Three strictly correlated electrons in a row of two model atoms

On a continuous line, the density ρ is a sum of normalized peaks, with weights 1.9 for exp(−|x|) and 1.1 for exp(−|x − 3|). Pairs at distance d repel with w = 1/(d + 1). V is the least mean repulsion of any plan, a joint distribution of the three positions with density ρ.

Bounds on the repulsion are rounded outwards (lower ones down, upper ones up), but the terms of a sum to the nearest. Gaps come from the printed numbers.

Let N(x) be the mean number to the left of x. For falling, convex w, Seidl's plan is optimal (Colombo, De Pascale and Di Marino): draw t uniformly from (0, 1), and put the electrons where N(x) = t, t + 1 and t + 2. It keeps the count in every interval as steady as whole numbers allow. Here the electrons' territories meet at x = 0.02 and 2.08.

To bound its energy, cut t into K equal slices. Since w is convex, a pair's mean repulsion in a slice is at least w at its mean distance (Jensen), and at most the chord of w there, drawn across all distances that the positions' ranges allow (w at the least, if they are unbounded). For K = 5, with the chords from unrounded positions:
t | ranges of the positions | mean positions | repulsion ≥ | ≤
0 to 0.2 | −∞ to −1.59, 0.02 to 0.26, 2.08 to 2.60 | −2.59, 0.14, 2.35 | 0.26810 + 0.16835 + 0.31153 ≥ 0.747 | 0.913
0.2 to 0.4 | −1.59 to −0.89, 0.26 to 0.55, 2.60 to 3.00 | −1.20, 0.40, 2.81 | 0.3846 + 0.1996 + 0.2933 ≥ 0.877 | 0.897
0.4 to 0.6 | −0.89 to −0.49, 0.55 to 0.94, 3.00 to 3.40 | −0.6770, 0.7368, 3.1846 | 0.4143 + 0.2057 + 0.2900 ≥ 0.910 | 0.927
0.6 to 0.8 | −0.49 to −0.20, 0.94 to 1.47, 3.40 to 4.09 | −0.34, 1.19, 3.71 | 0.3953 + 0.1980 + 0.2841 ≥ 0.877 | 0.899
0.8 to 1 | −0.20 to 0.02, 1.47 to 2.08, 4.09 to ∞ | −0.085, 1.773, 5.094 | 0.3499 + 0.1618 + 0.2314 ≥ 0.743 | 0.887

Averaging over the slices, with the last upper bound standing for V in gap/V:
K | V ≥ | V ≤ | gap/V | time
1 | 0.818 | 2.328 | 180% | <0.01 s
2 | 0.820 | 1.170 | 42% | <0.01 s
5 | 0.8308 | 0.9046 | 8.8% | 0.02 s
20 | 0.8359 | 0.8446 | 1.0% | 0.05 s
100 | 0.83672 | 0.83763 | 0.11% | 0.2 s
500 | 0.836805 | 0.836919 | 0.014% | 1 s

The dual certificate is the Kantorovich potential u, whose slope at x is the leftward force from the other electrons when one is at x. With u(−∞) = 0, uncertified and from unrounded positions:
x | ρ | N(x) | the others | u′ | u
−4 | 0.018 | 0.018 | 0.0, 2.1 | 0.059 | 0.340
−3 | 0.049 | 0.049 | 0.1, 2.2 | 0.086 | 0.411
−2 | 0.13 | 0.132 | 0.2, 2.4 | 0.133 | 0.519
−1 | 0.36 | 0.360 | 0.5, 2.9 | 0.203 | 0.686
0 | 0.98 | 0.977 | 2.0, 6.3 | 0.129 | 0.883
1 | 0.42 | 1.625 | −0.4, 3.5 | −0.084 | 0.830
2 | 0.33 | 1.974 | 0.0, 6.1 | −0.073 | 0.762
3 | 0.60 | 2.403 | −0.9, 0.6 | −0.126 | 0.640
4 | 0.22 | 2.780 | −0.2, 1.4 | −0.114 | 0.517
5 | 0.081 | 2.919 | −0.1, 1.8 | −0.085 | 0.417
6 | 0.030 | 2.970 | 0.0, 2.0 | −0.060 | 0.345
7 | 0.011 | 2.989 | 0.0, 2.0 | −0.044 | 0.294

Moving the peaks, with their shapes fixed (K = 200):
centres | V ≥ | V ≤
0, 1.5 | 1.03030 | 1.03072
0, 2.25 | 0.92790 | 0.92830
0, 4.5 | 0.70252 | 0.70285
0, 6 | 0.61774 | 0.61805